Bounds on ground-state correlations in the Hubbard model with exchange on the chain at n = 3/5

Spin-½ electrons move on an infinite one-dimensional lattice. The bonds are j–(j+1). Each site has two bonds.

  H = Σ_bonds [−t T_ij + J S_i·S_j] + Σ_sites U d_i,

with T_ij = Σ_σ (c†_iσ c_jσ + h.c.), n_i = n_i↑ + n_i↓, d_i = n_i↑ n_i↓ and S_i the spin at i. Here t = 1, J = −0.4 and U = 10. There are n = 3/5 electrons per site, and e is the ground-state energy per site. What can be proved about ⟨d_0⟩ and ⟨S_0·S_1⟩ and about other local means, in any ground state averaged over the translations and point symmetries of H?

Bounds and proved ranges are rounded outwards (lower ends down, upper ends up), and a tiny safety margin can shift even round values. Percentages and ratios come from the printed numbers.

Averaging also over spin rotations changes none of the means bounded here. The state's expectation values (moments) have the given density, and obey four more kinds of constraint. Minimizing and maximizing a mean over all symmetric moments that do so is a semidefinite program, whose dual certifies the range.

Positivity: ⟨O†O⟩ ≥ 0 for every O on one bond, and for all linear combinations of the following. Operators are taken from windows: those of radius 0 to 7, counted in bonds, around the site 0 hold 1, 3, 5, 7, 9, 11, 13 and 15 sites. The largest supplies c_i; b_i. That of radius 6 supplies S_i; {n_i, n_i²}; c_i c_i; c†_i c_j; c_i c_j; ñ_i c_j; S_i c_j; c†_i c_j c_j; S_i S_j. Here a pair i, j is a bond; ñ_i = n_i − 1; b_iσ = (2n_i,−σ − 1)c_iσ. Adjoints and all spin components are included. These involve 670 moments and give e ≥ −0.7182.

Energy: a ground state lies below every trial state. Uncorrelated sites, filled at random so as to minimize just the on-site terms, have energy 0. A Hartree–Fock state (local spins up to 0.30, a net spin of 0.30 per site) gives e ≤ −0.6322. Matrix-product states of bond dimension 16, 40 and 100 give e ≤ −0.6571, −0.6586 and −0.6589. So the moments' energy is held below −0.6589.

Stationarity: ⟨[H, O]⟩ = 0 for every number-conserving O. A search among O of low degree gave five independent equations with no new moments, raising the bound to −0.7156.

Stability: the state is a ground state of H − μN for some chemical potential μ, so ⟨O†[H − μN, O]⟩ ≥ 0. This is imposed for linear combinations of one-site operators from the window of radius 6. Since μ is unknown, they have to conserve N. For Hermitian O it is the sum rule ⟨[O, [H, O]]⟩ ≥ 0, and with X_ij = Σ_σ (c†_iσ c_jσ + h.c.) n_i,−σ:
  O = n_0 gives 2⟨T_01⟩ ≥ 0;
  O = d_0 gives 2⟨X_01⟩ ≥ 0;
  O = Sᶻ_0 gives 0.5⟨T_01⟩ + (8/15)⟨S_0·S_1⟩ ≥ 0.

The table has the proved ranges as constraints are added, and then as some are weakened again.
constraints | ⟨d_0⟩ | ⟨S_0·S_1⟩ | seconds
single bonds and energy | 0.0000 to 0.0512 | −0.235 to 0.072 | <0.1
positivity and energy | 0.0000 to 0.0224 | −0.163 to 0.056 | 6
+ stationarity | 0.0002 to 0.0156 | −0.161 to 0.055 | 6
+ stability | 0.0002 to 0.0156 | −0.161 to 0.055 | 6
all four, with the mean-field ceiling −0.6322 | 0.0000 to 0.0188 | −0.170 to 0.073 | 5
no energy ceiling | 0.0000 to 0.3001 | −0.264 to 0.151 | 5
no energy ceiling and no stability | 0.0000 to 0.3001 | −0.265 to 0.151 | 5
For ⟨d_0⟩, stationarity narrows the range by 31%. With no ceiling it is 19 times as wide. For ⟨S_0·S_1⟩, stationarity narrows the range by 1.4%. With no ceiling it is 1.9 times as wide.

With all constraints, and P_ij = c†_i↑ c†_i↓ c_j↓ c_j↑ + h.c., the proved ranges are these, beside uncertified values.
mean | bonds apart | proved range | best trial state | mean field
⟨d_0⟩ | 0 | 0.0002 to 0.0156 | 0.0088 | 0.0000
⟨T_01⟩ | 1 | 0.639 to 0.864 | 0.794 | 0.605
⟨T_02⟩ | 2 | −0.209 to 0.541 | 0.371 | −0.187
⟨T_03⟩ | 3 | −0.451 to 0.322 | 0.075 | −0.125
⟨T_04⟩ | 4 | −0.445 to 0.393 | −0.119 | 0.151
⟨S_0·S_1⟩ | 1 | −0.161 to 0.055 | −0.120 | 0.067
⟨S_0·S_2⟩ | 2 | −0.276 to 0.240 | −0.092 | 0.088
⟨S_0·S_3⟩ | 3 | −0.325 to 0.250 | 0.018 | 0.089
⟨S_0·S_4⟩ | 4 | −0.328 to 0.250 | 0.008 | 0.089
⟨n_0 n_1⟩ | 1 | 0.211 to 0.297 | 0.266 | 0.268
⟨n_0 n_2⟩ | 2 | 0.259 to 0.433 | 0.348 | 0.351
⟨n_0 n_3⟩ | 3 | 0.246 to 0.467 | 0.354 | 0.356
⟨n_0 n_4⟩ | 4 | 0.244 to 0.471 | 0.355 | 0.354
⟨P_01⟩ | 1 | −0.006 to 0.024 | 0.012 | 0.000
⟨P_02⟩ | 2 | −0.016 to 0.024 | 0.004 | 0.000
⟨P_03⟩ | 3 | −0.023 to 0.024 | −0.0004 | 0.000

The sign of the spin correlation is left open for ⟨S_0·S_1⟩, ⟨S_0·S_2⟩, ⟨S_0·S_3⟩ and ⟨S_0·S_4⟩. The ranges exclude the mean-field value of ⟨d_0⟩, ⟨T_01⟩ and ⟨S_0·S_1⟩. The energy itself is known to 8.6% of the 0.6589 gained over the uncorrelated sites: −0.7156 ≤ e ≤ −0.6589.